Weighted Anderson clusters for the spin-1 Heisenberg chain with biquadratic exchange

Each site n ∈ ℤ has a spin Sₙ of length 1 (ħ = 1), and

H = Σₙ [Sₙ·Sₙ₊₁ − 0.5 (Sₙ·Sₙ₊₁)²].

Bound the ground-state energy per site, e, by sharing each coupling among its copies in a finite cluster, equally and then optimally.

Gaps come from the printed, rounded bounds.

If the translates of K add up to H, then e is at least K's lowest level. All bounds are verified and rounded outwards. On S₁S₂, equal shares give

K = S₁·S₂ − (1/2) (S₁·S₂)².

The sectors of K begin at −4 for total spin 0 (1 multiplet), −1.5 for 1 (1) and 0.5 for 2 (1). So e ≥ −4.

On S₁…S₅, equal shares give

K = (1/4) (S₁·S₂ + S₂·S₃ + S₃·S₄ + S₄·S₅) − (1/8) [(S₁·S₂)² + (S₂·S₃)² + (S₃·S₄)² + (S₄·S₅)²].

The lowest sectors of K begin at −2.347 for total spin 0 (6 multiplets), −2.821 for 1 (15), −2.126 for 2 (15) and −1.482 for 3 (10). So e ≥ −2.821.

The lowest multiplet has ⟨S₁·S₂⟩ = −1.65, ⟨S₂·S₃⟩ = −1.18, ⟨S₃·S₄⟩ = −1.18 and ⟨S₄·S₅⟩ = −1.65; ⟨(S₁·S₂)²⟩ = 3.19, ⟨(S₂·S₃)²⟩ = 2.44, ⟨(S₃·S₄)²⟩ = 2.44 and ⟨(S₄·S₅)²⟩ = 3.19. To first order, moving part of a positive coupling to a copy with a higher mean, or of a negative coupling to a copy with a lower mean, raises the level. Optimizing and rounding gives

K = 0.1 S₁·S₂ + 0.4 S₂·S₃ + 0.4 S₃·S₄ + 0.1 S₄·S₅ − 0.1 (S₁·S₂)² − 0.15 (S₂·S₃)² − 0.15 (S₃·S₄)² − 0.1 (S₄·S₅)².

The lowest sectors of K begin at −2.489 for total spin 0, −2.761 for 1, −2.384 for 2 and −2.106 for 3. So e ≥ −2.761. This cluster's −2.758 in the table below uses the shares before rounding.

Matrix-product states of bond dimension χ give e ≤ −2.486 (χ = 2), −2.624 (χ = 4), −2.654 (χ = 8), −2.658 (χ = 16) and −2.660 (χ = 32 to 48). The table has each cluster's lower bound with equal shares, that level's total spin, and the bound with optimized shares. A gap is the distance to −2.660 as a fraction of that bound's depth below the infinite-temperature energy of −2/3.

cluster | states | equal shares | total spin | gap | optimized | gap | time
S₁S₂ | 9 | −4 | 0 | 67% | −4 | 67% | 0.01 s
S₁S₂S₃ | 27 | −2.896 | 1 | 12% | −2.896 | 12% | 0.01 s
S₁…S₄ | 81 | −3.065 | 0 | 20% | −2.896 | 12% | 0.02 s
S₁…S₅ | 243 | −2.821 | 1 | 8.1% | −2.758 | 4.9% | 0.08 s
S₁…S₆ | 729 | −2.891 | 0 | 12% | −2.758 | 4.9% | 0.2 s
S₁…S₇ | 2187 | −2.782 | 1 | 6.1% | −2.713 | 2.7% | 0.5 s
S₁…S₈ | 6561 | −2.819 | 0 | 8.0% | −2.713 | 2.7% | 2 s
S₁…S₉ | 19683 | −2.758 | 1 | 4.9% | −2.693 | 1.7% | 3 s

So −2.693 ≤ e ≤ −2.660. The lower bound comes from the row S₁…S₉, by a separate certificate that is not printed. Optimized, S₁…S₇ already beats the −2.758 of nine spins with equal shares. On S₁…S₇ optimizing gains 0.069. With the rest kept equal, reweighting Sₙ·Sₙ₊₁ alone recovers 93% of the unrounded gain; (Sₙ·Sₙ₊₁)² alone, 84% (separate gains need not add up).

On S₁…S₉, the rounded shares below, listed from left to right, prove e ≥ −2.695. This cluster's −2.693 in the table above uses the shares before rounding. At the optimum, some state of the lowest level gives all copies of a term one mean. The means are uncertified.

term | copies' means at equal shares | new shares | common mean at the optimum | trial state
Sₙ·Sₙ₊₁ | −1.74, −1.05, −1.46, −1.28, −1.28, −1.46, −1.05, −1.74 | 0.03, 0.11, 0.15, 0.21, 0.21, 0.16, 0.1, 0.03 | −1.359 | −1.349
(Sₙ·Sₙ₊₁)² | 3.36, 2.26, 2.83, 2.55, 2.55, 2.83, 2.26, 3.36 | −0.03, −0.04, −0.08, −0.1, −0.1, −0.08, −0.04, −0.03 | 2.668 | 2.623

Periodic rings have the uncertified energies per site −2.7125 for 8 sites (below [−2.693, −2.660]), −2.5637 for 9 (above) and −2.6926 for 10 (inside).

With coupling J on (Sₙ·Sₙ₊₁)², the cluster S₁…S₅ has these rounded best shares. The upper bounds use χ ≤ 16.

J | equal-share bound | shares of Sₙ·Sₙ₊₁ | (Sₙ·Sₙ₊₁)² | e ≥ | e ≤
−0.25 | −2.126 | 0.15, 0.35, 0.35, 0.15 | −0.05, −0.075, −0.075, −0.05 | −2.083 | −2.014
−0.75 | −3.530 | 0.15, 0.35, 0.35, 0.15 | −0.15, −0.225, −0.225, −0.15 | −3.449 | −3.322
−1 | −4.246 | 0.1, 0.4, 0.4, 0.1 | −0.2, −0.3, −0.3, −0.2 | −4.148 | −3.997
−1.5 | −5.693 | 0.25, 0.25, 0.25, 0.25 | −0.25, −0.5, −0.5, −0.25 | −5.572 | −5.366